Bound states of a network with four attractive vertices and four leads

The wires are AB, AC, AD, CF, DE, EH, FG, GJ, HI, HJ, HK of length 1. Half-infinite leads start at A, G, I and J. A continuous ψ has the energy ∫ψ′² + Σαψ(vertex)², with α = −1 at C, F, G and K; α = 0 at A, B, H and J; α = 2 at D, E and I. Count the levels λ = −κ² below the continuum, and bound them.

Bounds on λ and κ are rounded outwards (lower ones down, upper ones up), and for the supersolution κ coth κℓ is rounded down and κ/sinh κℓ up. Percentages and factors come from the printed bounds, and are rounded up.

For given vertex values, named after the vertices, the least energy is approached with ψ linear on the wires and nearly constant on the leads:

3A² + B² + C² + 4D² + 4E² + F² + G² + 4H² + 3I² + 2J² − 2AB − 2AC − 2AD − 2CF − 2DE − 2EH − 2FG − 2GJ − 2HI − 2HJ − 2HK
= (B − A)² + 3(I − H/3)² + 2(A − C/2 − D/2)² + (1/2)(C − D − 2F)² + 3(D − E/3 − F/3)² + (11/3)(E − F/11 − 3H/11)² − (15/11)(F + 11G/15 + H/15)² + (26/15)(G + H/26 − 15J/26)² + (37/26)(J − 25H/37)² + (305/111)(H − 111K/305)² − (111/305)K².

With two negative squares, there are exactly two negative levels.

Cutting every wire at its midpoint lowers all levels, and forcing ψ = 0 at a vertex's neighbours raises the lowest. Either way, each attractive vertex is left at the centre of a star, whose κ solves one equation.

vertex | cut star | pinned star
C, F | κ[2 tanh(κ/2)] = 1, κ ≤ 1.044 | unbound: Σ1/ℓ = 2 ≥ 1
G | κ[1 + 2 tanh(κ/2)] = 1, κ ≤ 0.624 | unbound: Σ1/ℓ = 2 ≥ 1
K | κ[tanh(κ/2)] = 1, κ ≤ 1.544 | unbound: Σ1/ℓ = 1 ≥ 1

So λ₁ ≥ −2.39. No pinned star binds, though the network does.

For given vertex values, the least energy plus κ²∫ψ² is a quadratic form. Its matrix Q has the diagonal α + κ×(leads) + Σκ coth κℓ and the off-diagonals −κ/sinh κℓ. At κ = 0.8, (κ coth κℓ, κ/sinh κℓ) is (1.204, 0.901) for ℓ = 1. Rounded down and applied to (4, 3, 13, 3, 6, 16, 11, 24, 6, 10, 106), Q gives

A: 4.412×4 − 0.901×(3 + 13 + 3) = 0.529
B: 1.204×3 − 0.901×4 = 0.008
C: 1.408×13 − 0.901×(4 + 16) = 0.284
D: 4.408×3 − 0.901×(4 + 6) = 4.214
E: 4.408×6 − 0.901×(3 + 24) = 2.121
F: 1.408×16 − 0.901×(13 + 11) = 0.904
G: 2.208×11 − 0.901×(16 + 10) = 0.862
H: 4.816×24 − 0.901×(6 + 6 + 10 + 106) = 0.256
I: 4.004×6 − 0.901×24 = 2.4
J: 3.208×10 − 0.901×(11 + 24) = 0.545
K: 0.204×106 − 0.901×24 = 0

Such a positive vector with no negative row (a supersolution) makes Q positive semidefinite, so λ₁ ≥ −0.64. In general Q has one negative pivot for each level below −κ². Take the pivots from A to K.

At κ = 0.792 they are 4.39, 1.02, 1.18, 4.14, 4.20, 0.706, 1.04, 4.61, 3.82, 2.22, 0.00019, and at 0.791 the negative one is K's −0.00057, so −0.6273 ≤ λ₁ ≤ −0.6256.
At κ = 0.69 they are 4.15, 0.948, 1.06, 4.00, 4.09, 0.486, 0.237, 4.40, 3.65, −0.852, 0.0079, and at 0.689 the negative ones are J's −1.0 and K's −0.0022, so −0.4761 ≤ λ₂ ≤ −0.4747.

Against those upper bounds, κ² of the deepest cut stars overstates the binding energies by at most a factor of 3.9 and a factor of 2.3, and the supersolution, with κ set just above the numerical ground state's, overstates the first by at most 2.4%.